Stability against breakup of charges (−2, +3, −3, +2) of masses (10, 3, 1.5, 1)

Four point charges move in continuous three-dimensional space, with H = Σ pᵢ²/2mᵢ + Σᵢ<ⱼ qᵢqⱼ/rᵢⱼ and ħ = 1. Particles 1 to 4 have charges −2, +3, −3, +2 and masses 10, 3, 1.5, 1. E is the bottom of the spectrum, at zero total momentum. Labels such as 12 name groups of particles. Is there a bound state, and by how much?

All bounds are rounded outwards (lower ones down, upper ones up), with T and the required −V rounded up. Percentages come from the printed numbers and, except the first trial function's, are rounded down.

By the HVZ theorem the continuum starts at the lowest breakup into two fragments. A trial energy proves binding only against lower bounds on those. A fragment with no attraction counts as 0, and a pair with attraction −g/r and ν = 1/mᵢ + 1/mⱼ has −g²/(2ν). Triples are bounded below by a verified local energy (Barta) or by their pairs. Upper bounds come from Gaussians or from their own breakups. Rounded outwards:
12: g = 6, ν = 13/30, energy [−41.539, −41.538]
14: g = 4, ν = 1.1, energy [−7.273, −7.272]
23: g = 9, ν = 1, energy −40.5
34: g = 6, ν = 5/3, energy −10.8
123: [−49.942, −49.773], at least 19% below its pair 12
124: [−41.596, −41.538], not shown to be below its pair 12
134: [−10.819, −10.800], not shown to be below its pair 34
234: [−40.551, −40.500], not shown to be below its pair 23

The breakups are:
fragments | their charges | energy
12 + 34 | +1, −1 | [−52.339, −52.338]
123 + 4 | −2, +2 | [−49.942, −49.773]
14 + 23 | 0, 0 | [−47.773, −47.772]
124 + 3 | +3, −3 | [−41.596, −41.538]
234 + 1 | +2, −2 | [−40.551, −40.500]
134 + 2 | −3, +3 | [−10.819, −10.800]
13 + 24 | −5, +5 | 0
The lowest is 12 + 34. If the lowest breakup has oppositely charged fragments, their 1/r tail binds them. So it's enough to get below the breakups whose fragments aren't oppositely charged, which lie at or above −47.773 (14 + 23). The fragments 12 + 34 already do, so the system is bound whatever a trial function gives.

A first trial function is exp(−Σ aᵢⱼrᵢⱼ²), with a₁₂ = 54, a₁₄ = 0.47, a₂₃ = 1.2, a₃₄ = 3.1 and the rest zero. Its kinetic energy is (3/2)Σaν ≈ (3/2)(54 × 13/30 + 0.47 × 1.1 + 1.2 × 1 + 3.1 × 5/3) ≈ 45.4. Each ⟨1/r⟩ is √(8/(πΩ)), where Ω is the pair's resistance in a network of conductances aᵢⱼ: Ω₁₂ = 0.01841, Ω₁₃ = 0.6321, Ω₁₄ = 0.7567, Ω₂₃ = 0.6230, Ω₂₄ = 0.7513, Ω₃₄ = 0.2911. The potential energy is −6 × 11.76 + 6 × 2.007 − 4 × 1.834 − 9 × 2.022 + 6 × 1.841 − 6 × 2.958 ≈ −90.8. The total, about −45.4, is 13% short of −52.339.

Sums of such Gaussians, with every aᵢⱼ locally optimized as a random search adds terms, under a growing cap on their widths, give in ball arithmetic the upper bounds U. Margins are relative, and rounded down.
Gaussians | U | margin below −52.339 | seconds
1 | −45.5 | −13.1% | 0.02
3 | −52.4 | 0.116% | 0.06
8 | −55.3 | 5.65% | 0.2
20 | −56.324 | 7.61% | 0.7
60 | −56.604 | 8.14% | 1.9
200 | −56.634 | 8.20% | 10

U first passes −52.339 with three Gaussians. The system is bound, by at least 4.29. A separate splitting of H into triples gives E ≥ −60.10, so the binding energy is at most 7.77.

In the last trial state (⟨1/r⟩ is rounded so as to raise the energy, and ⟨r⟩ is uncertified):
pairs | qᵢqⱼ | ⟨1/r⟩ | ⟨r⟩ | ⟨r⟩ of the pair alone
12 | −6 | 12.539 | 0.126 | 0.108
13 | +6 | 4.1781 | 0.326 | –
14 | −4 | 2.6920 | 0.513 | 0.413
23 | −9 | 5.4088 | 0.302 | 0.167
24 | +6 | 2.5474 | 0.522 | –
34 | −6 | 3.1560 | 0.474 | 0.417
Its potential energy is thus V ≤ −113.26, and its kinetic energy is found to be T ≤ 82.810/m₁ + 91.227/m₂ + 18.593/m₃ + 5.5498/m₄. For other masses the same state, best dilated, gives E ≤ −V²/(4T). That proves binding if it's below each breakup whose fragments don't have opposite charges, since a 1/r tail binds any that do. For example:
change | T | E ≤ | those breakups ≥ | verdict
m₁ × 0.8 | 58.706 | −54.62 | −47.62 (14 + 23) | bound
m₁ × 1.25 | 54.979 | −58.33 | −47.91 (14 + 23) | bound
m₂ × 0.8 | 64.238 | −49.92 | −44.66 (14 + 23) | bound
m₂ × 1.25 | 50.554 | −63.43 | −50.67 (14 + 23) | bound
m₃ × 0.8 | 59.734 | −53.68 | −41.99 (14 + 23) | bound
m₃ × 1.25 | 54.157 | −59.21 | −54.01 (14 + 23) | bound
m₄ × 0.8 | 58.023 | −55.27 | −46.43 (14 + 23) | bound
m₄ × 1.25 | 55.526 | −57.75 | −49.39 (14 + 23) | bound
At the original masses it's enough that −V ≥ 108.90 > √(4 × 56.636 × 52.339). The repulsions add up to at most 40.36 and can only raise thresholds, so they could all be 10% stronger.